Heisenberg triangular-lattice fragment of six spins with a mode that reaches two spins

With Pauli matrices X, Y, Z, and no cut-off on the quanta, whose energy is the unit,
H = h + a†a + gV(a + a†), g = 0.5,
h = 0.25(X₁X₂ + Y₁Y₂ + Z₁Z₂ + X₁X₅ + Y₁Y₅ + Z₁Z₅ + X₂X₃ + Y₂Y₃ + Z₂Z₃ + X₂X₄ + Y₂Y₄ + Z₂Z₄ + X₂X₅ + Y₂Y₅ + Z₂Z₅ + X₂X₆ + Y₂Y₆ + Z₂Z₆ + X₃X₄ + Y₃Y₄ + Z₃Z₄ + X₃X₆ + Y₃Y₆ + Z₃Z₆ + X₄X₅ + Y₄Y₅ + Z₄Z₅),
V = Z₁ + Z₂.
Enclose the lowest energy E.

Bounds are rounded outwards (lower ones down, upper ones up). Gaps come from the printed numbers.

h has the lowest level −2.678. With |A|² = A†A, dropping |a + gV|² leaves h − 0.25V² ≥ −3.119, where
V² = 2 + 2Z₁Z₂.
The bound ignores the commutators
C = [h, V] = 0.5i(X₁Y₅ − Y₁X₅ + X₂Y₃ − Y₂X₃ + X₂Y₄ − Y₂X₄ + X₂Y₅ − Y₂X₅ + X₂Y₆ − Y₂X₆),
D = [V, C] = −X₁X₅ − Y₁Y₅ − X₂X₃ − Y₂Y₃ − X₂X₄ − Y₂Y₄ − X₂X₅ − Y₂Y₅ − X₂X₆ − Y₂Y₆,
C†C = 2.5 + 0.5(X₁X₂ + Y₁Y₂ − Z₁Z₅ − Z₂Z₃ − Z₂Z₄ − Z₂Z₅ − Z₂Z₆ + X₃X₄ + Y₃Y₄ + X₃X₅ + Y₃Y₅ + X₃X₆ + Y₃Y₆ + X₄X₅ + Y₄Y₅ + X₄X₆ + Y₄Y₆ + X₅X₆ + Y₅Y₆) + 0.5(X₁X₂Y₃Y₅ − X₁Y₂X₃Y₅ − Y₁X₂Y₃X₅ + Y₁Y₂X₃X₅ + X₁X₂Y₄Y₅ − X₁Y₂X₄Y₅ − Y₁X₂Y₄X₅ + Y₁Y₂X₄X₅ + X₁X₂Y₅Y₆ − X₁Y₂Y₅X₆ − Y₁X₂X₅Y₆ + Y₁Y₂X₅X₆).

Eigenstates have ⟨[H, Va]⟩ = ⟨(C − V)a − gV²⟩ = 0. Adding cg times this and its adjoint turns the square into |a + g(1 − c)V − gcC|², and leaves h − g²[(1 + c²)V² − c(1 − c)D + c²C†C]. Its lowest level, a lower bound on E for any c, is at least −3.050 at c = 0.1, −3.032 at 0.15, −3.023 at 0.2, −3.025 at 0.25 and −3.037 at 0.3 (near the best of eleven values tried, 20 ms in all). For c = 0.2 the operator is
h − 0.26V² + 0.04D − 0.01C†C = −0.545 + 0.245(X₁X₂ + Y₁Y₂ + X₃X₄ + Y₃Y₄ + X₃X₆ + Y₃Y₆ + X₄X₅ + Y₄Y₅) − 0.27Z₁Z₂ + 0.21(X₁X₅ + Y₁Y₅ + X₂X₃ + Y₂Y₃ + X₂X₄ + Y₂Y₄ + X₂X₅ + Y₂Y₅ + X₂X₆ + Y₂Y₆) + 0.255(Z₁Z₅ + Z₂Z₃ + Z₂Z₄ + Z₂Z₅ + Z₂Z₆) + 0.25(Z₃Z₄ + Z₃Z₆ + Z₄Z₅) − 0.005(X₃X₅ + Y₃Y₅ + X₄X₆ + Y₄Y₆ + X₅X₆ + Y₅Y₆) − 0.005(X₁X₂Y₃Y₅ − X₁Y₂X₃Y₅ − Y₁X₂Y₃X₅ + Y₁Y₂X₃X₅ + X₁X₂Y₄Y₅ − X₁Y₂X₄Y₅ − Y₁X₂Y₄X₅ + Y₁Y₂X₄X₅ + X₁X₂Y₅Y₆ − X₁Y₂Y₅X₆ − Y₁X₂X₅Y₆ + Y₁Y₂X₅X₆).

The adiabatic bound works with the coordinate q = (a + a†)/2 instead. The zero-point energy of an oscillator of frequency κ gives a†a ≥ (1 − κ²)q² − (1 − κ)/2, and what is left can be minimized at each q. The lowest level of h + qV is concave in q, so it lies above its chords, and its slope is at most 2 in size. At q = 0, ±0.2, …, ±1.2 it is at least −2.678, −2.717, −2.852, −3.09, −3.395, −3.734, −4.091. With κ = 0.3 the worst piece is −2.039 − 1.695q + 0.91q² − 0.35, at q ≈ 0.931, so E ≥ −3.179. A finer and wider grid gives −3.176 at κ = 0.3, and a coherent state at q = 0.8 gives E ≤ −2.754.

Ritz gives −2.818 with 1 quantum, −2.882 with 2, −2.9160 with 4 and −2.9181852 with 8. From below, E ≥ x if every 64×64 pivot Fₙ = h + n − x − (n + 1)g²VFₙ₊₁⁻¹V is positive, where a completed square shows Fₙ ≥ n/2 for large n. With that and Ritz at 17 quanta, E is in [−2.9181862, −2.9181861] (0.1 s). Relative to the shift from h's level (≈ 0.240) the gaps are 84% (square), 44% (commutator) and 107% (adiabatic).

uncertified means | h | V² | D | C†C
lowest level at c = 0 | −2.48 | 2.56 | 3.58 | 1.96
at c = 0.2 | −2.46 | 2.62 | 3.43 | 1.86
Ritz state, with ⟨a†a⟩ ≈ 0.36 | −2.36 | 2.49 | 2.88 | 2.50

As g varies, with the lower bounds on the left:
g | square | commutator (c) | adiabatic (κ) | E | coherent state
0.125 | −2.694 | −2.690 (0.25) | −2.698 (0.96) | [−2.686, −2.685] | −2.677
0.25 | −2.750 | −2.729 (0.25) | −2.768 (0.82) | [−2.711, −2.710] | −2.677
0.375 | −2.875 | −2.821 (0.25) | −2.882 (0.6) | [−2.771, −2.770] | −2.677
0.5 | −3.119 | −3.023 (0.2) | −3.176 (0.3) | [−2.919, −2.918] | −2.754
0.75 | −4.091 | −3.969 (0.15) | −4.304 (0.1) | [−3.855, −3.854] | −3.832
1 | −5.691 | −5.592 (0.1) | −6.005 (0.05) | [−5.525, −5.524] | −5.518